A lower bound worked in full for carbon suboxide (C₃O₂), (4e, 4o)

The model geometry is linear, with these bond lengths in Å: C1–O1, C3–O2 1.16; C1–C2, C2–C3 1.27. H is the Coulomb Hamiltonian of 4 electrons in the 4 natural orbitals of a ¹Ag CASSCF/cc-pVDZ solution, with 15 inner orbitals (6 ag, 1 b₂g, 1 b₃g, 5 b₁u, 1 b₂u, 1 b₃u) kept full.

Orbitals (D2h labels; main atomic weights):
1 (b₂u), 2 (b₃u): mixed π; C2 2p 56%, O 2p 30%
3 (b₂g), 4 (b₃g): π*(C–O); C1/C3 2p 67%, O 2p 27%

With E_pq = Σ_σ a†_pσ a_qσ, and leaving out the constant energy of the nuclei and inner orbitals, H = Σ h_pq E_pq + ½ Σ (pq|rs)(E_pq E_rs − δ_qr E_ps). The integrals below, rounded to whole millihartrees (mEh), define this finite model, whose lower bounds say nothing about the continuum. Those not related to them by permutation symmetry are zero.
h₁₁ = −1487, h₂₂ = −1487, h₃₃ = −1130, h₄₄ = −1130
(11|11) = 383, (22|22) = 383, (33|33) = 368, (44|44) = 368, (11|22) = 356, (11|33) = 327, (11|44) = 343, (22|33) = 343, (22|44) = 327, (33|44) = 344
(12|12) = 13, (13|13) = 6, (14|14) = 88, (23|23) = 88, (24|24) = 6, (34|34) = 12
(12|34) = 8, (13|24) = 6, (14|23) = 76

Enclose its lowest singlet energy E by a trial state and a certificate short enough to check.

Energy bounds are rounded outwards (lower ones down, upper ones up), and floors on eigenvalues and the certificate's constant are rounded down. Gaps come from the printed energies.

The determinant Φ with occupations |2200⟩ has E₀ = 2h₁₁ + 2h₂₂ + (11|11) + (22|22) + 4(11|22) − 2(12|12) = −3784. These orthogonal functions have its spin:
E₃₂E₄₁Φ, with squared norm 4 and coupling to Φ −2(13|24) + 4(14|23) = 292
E₃₂²Φ/2, with coupling to Φ (23|23) = 88, lies −2h₂₂ + 2h₃₃ − (22|22) + (33|33) − 4(11|22) + 4(11|33) + 2(12|12) − 2(13|13) = 597 above it
E₄₁²Φ/2, with coupling to Φ (14|14) = 88
E₃₁²E₄₂²Φ/4, with coupling to Φ 0
On Φ and these, H − E₀ has the lower triangle [0; 292, 2990; 88, 288, 597; 88, 288, 0, 597; 0, 292, 88, 88, 1352]. The coefficients 1, −0.08, −0.11, −0.11, 0.03 give E ≤ −3784 − 43.0654/1.0507 ≤ −3824.98. Full CI, which is numerically exact, gives E ≤ −3825.464, so the correlation energy E₀ − E is 41.464 mEh.

On 4 electrons, H is a sum over pairs of K = (h + h′)/3 + v, where h and h′ act on the pair's two electrons and v is their repulsion. A singlet has on average 3 singlet and 3 triplet pairs. Each costs at least K's lowest eigenvalue for its spin (the D condition). The normalized pair 11 has 2×(−1487)/3 + 383 = −608.3, and 12 has (−1487 − 1487)/3 + 356 ± 13. Here are K's blocks, as rounded lower triangles, each with a floor on its eigenvalues that was proved by exact elimination.
Singlet 11, 22, 33, 44: [−608.3; 13.0, −608.3; 6.0, 88.0, −385.3; 88.0, 6.0, 12.0, −385.3] ≥ −648.2
Singlet 12, 34: [−622.3; 82.0, −397.3] ≥ −649.1
Singlet 13, 24: [−539.3; 84.0, −539.3] ≥ −623.4
Singlet 14, 23: [−441.3; 14.0, −441.3] ≥ −455.4
Triplet 12, 34: [−648.3; −70.0, −421.3] ≥ −668.2
Triplet 13, 24: [−551.3; −68.0, −551.3] ≥ −619.4
Triplet 14, 23: [−617.3; 2.0, −617.3] ≥ −619.4
So E ≥ −3×649.1 − 3×668.2 = −3951.9, a gap of 305% of the correlation energy.

Holes give the Q condition. The full shell has the Fock elements F₁₁ = −1487 + 383 + 2×356 − 13 + 2×327 − 6 + 2×343 − 88 = 841, F₂₂ = −1487 + 383 + 2×356 − 13 + 2×343 − 88 + 2×327 − 6 = 841, F₃₃ = −1130 + 368 + 2×327 − 6 + 2×343 − 88 + 2×344 − 12 = 1160 and F₄₄ = −1130 + 368 + 2×343 − 88 + 2×327 − 6 + 2×344 − 12 = 1160, and the energy tr(h + F) = −1232. Its 4 holes have −F for h and the same repulsion, and form 3 singlet and 3 triplet pairs.
Singlet 11, 22, 33, 44: [−177.7; 13.0, −177.7; 6.0, 88.0, −405.3; 88.0, 6.0, 12.0, −405.3] ≥ −443.9
Singlet 12, 34: [−191.7; 82.0, −417.3] ≥ −444.0
Singlet 13, 24: [−334.0; 84.0, −334.0] ≥ −418.0
Singlet 14, 23: [−236.0; 14.0, −236.0] ≥ −250.0
Triplet 12, 34: [−217.7; −70.0, −441.3] ≥ −461.5
Triplet 13, 24: [−346.0; −68.0, −346.0] ≥ −414.0
Triplet 14, 23: [−412.0; 2.0, −412.0] ≥ −414.0
So E ≥ −1232 − 3×444.0 − 3×461.5 = −3948.5, a gap of 297%.

Subtracting squares first does better. Let γ_pq = ⟨E_pq⟩ and Γ_pq,rs = Σ_στ ⟨a†_pσ a†_qτ a_sτ a_rσ⟩ = Γ_qp,sr = Γ_rs,pq in a real state, so that ⟨H⟩ = Σ h_pq γ_pq + ½ Σ (pr|qs) Γ_pq,rs. ‖B‖² is ⟨B†B⟩ summed over any spin components, P†_pq = a†_p↑a†_q↓ + a†_q↑a†_p↓ (one term if p = q), and σ_pq = a†_p σ a_q with Pauli's matrices.
s₁ = ‖E₁₄ + E₂₃ + 0.26E₃₂ + 0.26E₄₁‖² = 0.0676γ₁₁ + 0.0676γ₂₂ + γ₃₃ + γ₄₄ + 1.0676Γ₁₄,₄₁ + 1.0676Γ₂₃,₃₂ + 0.52Γ₁₁,₄₄ + 1.04Γ₁₂,₄₃ + 2.1352Γ₁₃,₄₂ + 0.52Γ₂₂,₃₃
s₂ = ‖P†₁₁ + P†₂₂ + 0.15P†₃₃ + 0.15P†₄₄‖² = 2.045 − γ₁₁ − γ₂₂ − 0.0225γ₃₃ − 0.0225γ₄₄ + 0.5Γ₁₁,₁₁ + 0.5Γ₂₂,₂₂ + 0.01125Γ₃₃,₃₃ + 0.01125Γ₄₄,₄₄ + Γ₁₁,₂₂ + 0.15Γ₁₁,₃₃ + 0.15Γ₁₁,₄₄ + 0.15Γ₂₂,₃₃ + 0.15Γ₂₂,₄₄ + 0.0225Γ₃₃,₄₄
s₃ = ‖P†₁₁ − P†₂₂ + 0.09P†₄₄ − 0.09P†₃₃‖² = 2.0162 − γ₁₁ − γ₂₂ − 0.0081γ₃₃ − 0.0081γ₄₄ + 0.5Γ₁₁,₁₁ + 0.5Γ₂₂,₂₂ + 0.00405Γ₃₃,₃₃ + 0.00405Γ₄₄,₄₄ − Γ₁₁,₂₂ − 0.09Γ₁₁,₃₃ + 0.09Γ₁₁,₄₄ + 0.09Γ₂₂,₃₃ − 0.09Γ₂₂,₄₄ − 0.0081Γ₃₃,₄₄
s₄ = ‖E₁₃ + E₂₄‖² = γ₃₃ + γ₄₄ + Γ₁₃,₃₁ + Γ₂₄,₄₂ + 2Γ₁₄,₃₂
s₅ = ‖E₁₄ − E₂₃ + 0.04E₃₂ − 0.04E₄₁‖² = 0.0016γ₁₁ + 0.0016γ₂₂ + γ₃₃ + γ₄₄ + 1.0016Γ₁₄,₄₁ + 1.0016Γ₂₃,₃₂ − 0.08Γ₁₁,₄₄ + 0.16Γ₁₂,₄₃ − 2.0032Γ₁₃,₄₂ − 0.08Γ₂₂,₃₃
s₆ = ‖σ₁₄ + σ₂₃ − 0.14σ₃₂ − 0.14σ₄₁‖² = 0.0588γ₁₁ + 0.0588γ₂₂ + 3γ₃₃ + 3γ₄₄ − 2.0392Γ₁₄,₁₄ − 1.0196Γ₁₄,₄₁ − 2.0392Γ₂₃,₂₃ − 1.0196Γ₂₃,₃₂ + 0.84Γ₁₁,₄₄ + 1.12Γ₁₂,₃₄ + 0.56Γ₁₂,₄₃ − 4.0784Γ₁₃,₂₄ − 2.0392Γ₁₃,₄₂ + 0.84Γ₂₂,₃₃
s₇ = ‖σ₂₃ − σ₁₄ + 0.1σ₄₁ − 0.1σ₃₂‖² = 0.03γ₁₁ + 0.03γ₂₂ + 3γ₃₃ + 3γ₄₄ − 2.02Γ₁₄,₁₄ − 1.01Γ₁₄,₄₁ − 2.02Γ₂₃,₂₃ − 1.01Γ₂₃,₃₂ + 0.6Γ₁₁,₄₄ − 0.8Γ₁₂,₃₄ − 0.4Γ₁₂,₄₃ + 4.04Γ₁₃,₂₄ + 2.02Γ₁₃,₄₂ + 0.6Γ₂₂,₃₃

In ⟨H⟩ − 120.6s₁ − 13s₂ − s₃ − 9.1s₄ − 33.3s₅ − 11.6s₆ − 8s₇, these coefficients change:
constant: −2.045×13 − 2.0162×1 ≥ −28.61
γ₁₁: −1487 − 0.0676×120.6 + 13 + 1 − 0.0016×33.3 − 0.0588×11.6 − 0.03×8 ≈ −1482.13
γ₂₂: −1487 − 0.0676×120.6 + 13 + 1 − 0.0016×33.3 − 0.0588×11.6 − 0.03×8 ≈ −1482.13
γ₃₃: −1130 − 120.6 + 0.0225×13 + 0.0081×1 − 9.1 − 33.3 − 3×11.6 − 3×8 ≈ −1351.5
γ₄₄: −1130 − 120.6 + 0.0225×13 + 0.0081×1 − 9.1 − 33.3 − 3×11.6 − 3×8 ≈ −1351.5
Γ₁₁,₁₁: 191.5 − 0.5×13 − 0.5×1 = 184.5
Γ₁₃,₃₁: 6 − 9.1 = −3.1
Γ₁₄,₁₄: 343 + 2.0392×11.6 + 2.02×8 ≈ 382.81
Γ₁₄,₄₁: 88 − 1.0676×120.6 − 1.0016×33.3 + 1.0196×11.6 + 1.01×8 ≈ −54.2
Γ₂₂,₂₂: 191.5 − 0.5×13 − 0.5×1 = 184.5
Γ₂₃,₂₃: 343 + 2.0392×11.6 + 2.02×8 ≈ 382.81
Γ₂₃,₃₂: 88 − 1.0676×120.6 − 1.0016×33.3 + 1.0196×11.6 + 1.01×8 ≈ −54.2
Γ₂₄,₄₂: 6 − 9.1 = −3.1
Γ₃₃,₃₃: 184 − 0.01125×13 − 0.00405×1 ≈ 183.85
Γ₄₄,₄₄: 184 − 0.01125×13 − 0.00405×1 ≈ 183.85
Γ₁₁,₂₂: 13 − 13 + 1 = 1
Γ₁₁,₃₃: 6 − 0.15×13 + 0.09×1 = 4.14
Γ₁₁,₄₄: 88 − 0.52×120.6 − 0.15×13 − 0.09×1 + 0.08×33.3 − 0.84×11.6 − 0.6×8 ≈ 11.37
Γ₁₂,₃₄: 12 − 1.12×11.6 + 0.8×8 ≈ 5.41
Γ₁₂,₄₃: 152 − 1.04×120.6 − 0.16×33.3 − 0.56×11.6 + 0.4×8 ≈ 17.95
Γ₁₃,₂₄: 16 + 4.0784×11.6 − 4.04×8 ≈ 30.99
Γ₁₃,₄₂: 152 − 2.1352×120.6 + 2.0032×33.3 + 2.0392×11.6 − 2.02×8 ≈ −31.3
Γ₁₄,₃₂: 12 − 2×9.1 = −6.2
Γ₂₂,₃₃: 88 − 0.52×120.6 − 0.15×13 − 0.09×1 + 0.08×33.3 − 0.84×11.6 − 0.6×8 ≈ 11.37
Γ₂₂,₄₄: 6 − 0.15×13 + 0.09×1 = 4.14
Γ₃₃,₄₄: 12 − 0.0225×13 + 0.0081×1 ≈ 11.72
Sharing each, unrounded, among its equal moments gives new integrals, and a new K.
Singlet 11, 22, 33, 44: [−619.09; 1.00, −619.09; 4.14, 11.37, −533.30; 11.37, 4.14, 11.72, −533.30] ≥ −620.78
Singlet 12, 34: [−619.09; 11.68, −545.00] ≥ −620.89
Singlet 13, 24: [−620.64; −0.16, −620.64] ≥ −620.80
Singlet 14, 23: [−615.93; 4.90, −615.93] ≥ −620.83
Triplet 12, 34: [−645.09; −6.27, −569.00] ≥ −645.61
Triplet 13, 24: [−614.44; 31.15, −614.44] ≥ −645.59
Triplet 14, 23: [−507.53; 11.10, −507.53] ≥ −518.63
So E ≥ −28.61 − 3×620.89 − 3×645.61 = −3828.11, a gap of 6.4%, and with the short trial state −3828.11 ≤ E ≤ −3824.98.

What each square buys, with the weights optimized afresh each time:
square | E ≥ with those up to it | E ≥ with all but it
s₁ | −3853.2 | −3931.5
s₂ | −3830.1 | −3850.6
s₃ | −3829.1 | −3828.1
s₄ | −3828.9 | −3828.4
s₅ | −3828.7 | −3828.9
s₆ | −3827.7 | −3828.7
s₇ | −3827.4 | −3827.7

A semidefinite program over all squares of aa, a†a† and a†a (DQG) certifies −3826.616 (a gap of 2.8%, in 0.03 s). Adding T1 and T2′, the sums of two squares of cubic operators whose three-electron terms cancel, gives −3825.752 (a gap of 0.69%, in 0.08 s).